Moment hierarchy for a compass-type model on the body-centred cubic lattice

Spins 1/2 with Pauli matrices σ = (X, Y, Z) sit on the infinite body-centred cubic lattice. Its 3D cell has two sites (A1, A2), and A2(−1,0,0) is A2 shifted by (−1,0,0) cells. Each cell's eight bonds are equivalent, with K = 1: x-bonds A1–A2(−1,0,0), A1–A2(0,−1,0), A1–A2(0,0,1), A1–A2(−1,−1,1); y-bonds A1–A2, A1–A2(−1,−1,0), A1–A2(−1,0,1), A1–A2(0,−1,1).
H = Σ K σᵞᵢσᵞⱼ counts each bond once. Here γ is the bond's own axis. Bound the ground-state energy per site, e.

Bounds are rounded outwards (lower ones down, upper ones up). Gaps and percentages come from the printed numbers.

Let k be the mean of ⟨σᵞσᵞ⟩ over the bonds. Then e = 4k. A symmetry that permutes the bonds' axes permutes X, Y and Z with them, by a rotation that includes time reversal if the permutation is odd. Squares give a first bound. Products are symmetrized, so that anticommuting strings cancel, and a string outside H is bounded by ±1.
Call A1 site 0 and A2(−1,0,0), A2(0,−1,0), A2(0,0,1), A2(−1,−1,1), A2, A2(−1,−1,0), A2(−1,0,1), A2(0,−1,1) sites 1 to 8, with T₁ = X₀X₁+X₀X₂+X₀X₃+X₀X₄+Y₀Y₅+Y₀Y₆+Y₀Y₇+Y₀Y₈. For V = 5.7 + T₁,
  0 ≤ V² = 32.49 + 11.4 T₁ + T₁².
On average T₁ = 8k and T₁² ≤ 32, so 91.2 k ≥ −64.49.
Multiplying by 0.04386 gives e ≥ −2.82854 + R, with the remainder R = −0.00004 k (rounded away from zero). Since k ≤ 1, R ≥ −0.00004. So e ≥ −2.8286.

Any state bounds e from above. These repeat a unit along the given cell vectors, perhaps with commuting or disjoint gates on top, so that interval arithmetic can evaluate them on the infinite lattice.
optimized unit | repeated by | e ≤
two unentangled spins | (1,0,0) (0,1,0) (0,0,1) | −2 + 10⁻⁶
two spins with 8 commuting gates exp(−iθSᶻSᶻ), one a bond, in local axes | (1,0,0) (0,1,0) (0,0,1) | −2.1221
one 16-site cluster | (2,0,0) (1,0,−2) (0,2,0) | −2.0635
one 16-site cluster joined by four 4-site gates | (2,0,0) (1,0,−2) (0,2,0) | −2.0944

The matrix ⟨P†Q⟩ over any list of operators is positive semidefinite in every state. A ground state averaged over symmetries keeps its energy, so entries can be equated under translations and 96 point operations, and many vanish or coincide by spin symmetries and time reversal. Optimizing over the remaining entries, or moments, is a semidefinite program, whose dual certificate is verified in interval arithmetic. The list is centred on A1, with 1 included, and reach is the sum of an operator's sites' distances from the centre, in bonds. For example, with A1, A2(−1,0,0), A2, A2(0,−1,0) as sites 0 to 3, the matrix's real part includes
P \ Q | X₀ | X₁ | X₃ | iZ₀Y₂
X₀ | 1 | k | k | k
X₁ | k | 1 | ⟨X₁X₃⟩ | 0
X₃ | k | ⟨X₁X₃⟩ | 1 | 0
iZ₀Y₂ | k | 0 | 0 | 1

rung | operators added (how many) | moments | e ≥ | relative gap to −2.1221 | seconds
1 | X, Y, Z to reach 1 (27); H's own bond strings to reach 1 (8) | 3 | −2.8285 | 33% | <0.1
2 | X, Y, Z to reach 4 (567); H's own bond strings to reach 3 (64) | 84 | −2.8285 | 33% | 0.3
3 | other Pauli strings on bonds to reach 3 (512) | 191 | −2.2236 | 4.8% | 0.7
4 | products of spins two steps apart to reach 2 (486) | 503 | −2.1747 | 2.5% | 2
5 | three-spin products to reach 2 (756) | 1034 | −2.1745 | 2.5% | 4
6 | H's own bond strings to reach 5 (216); other Pauli strings on bonds to reach 5 (1728); three-spin products to reach 4 (3564) | 4893 | −2.1631 | 1.9% | 81
Three-spin products live on connected triples.

Starting from rung 5's −2.1745, each group of operators is either dropped or extended by one shell, and the extensions' gains were used to choose rung 6:
operators | e ≥ if dropped | next reach (how many) | moments | e ≥ if extended
X, Y, Z | −2.2267 | not run | – | –
H's own bond strings | −2.1745 | 5 (216) | 1226 | −2.1744
other Pauli strings on bonds | −2.2176 | 5 (1728) | 1710 | −2.1692
products of spins two steps apart | −2.2091 | not run | – | –
three-spin products | −2.1747 | 3 (2268) | 1419 | −2.1706
Dropping X, Y, Z costs most, 0.0522 or 99.6% of that rung's gap. Of the extensions that were run, that of other Pauli strings on bonds gains most, 0.0053 or 10% of that rung's gap.

Rung 6 raises the −2.8286 worked out above to −2.1631, with a separate certificate that isn't printed. So −2.1631 ≤ e ≤ −2.1221, which is 0.1221 to 0.1631 below the unentangled state's −2. Diagonalizing 16 sites with periods (2,0,0) (0,2,0) (0,0,2) gives an uncertified −2.2129, which the lower bound rules out for the infinite lattice.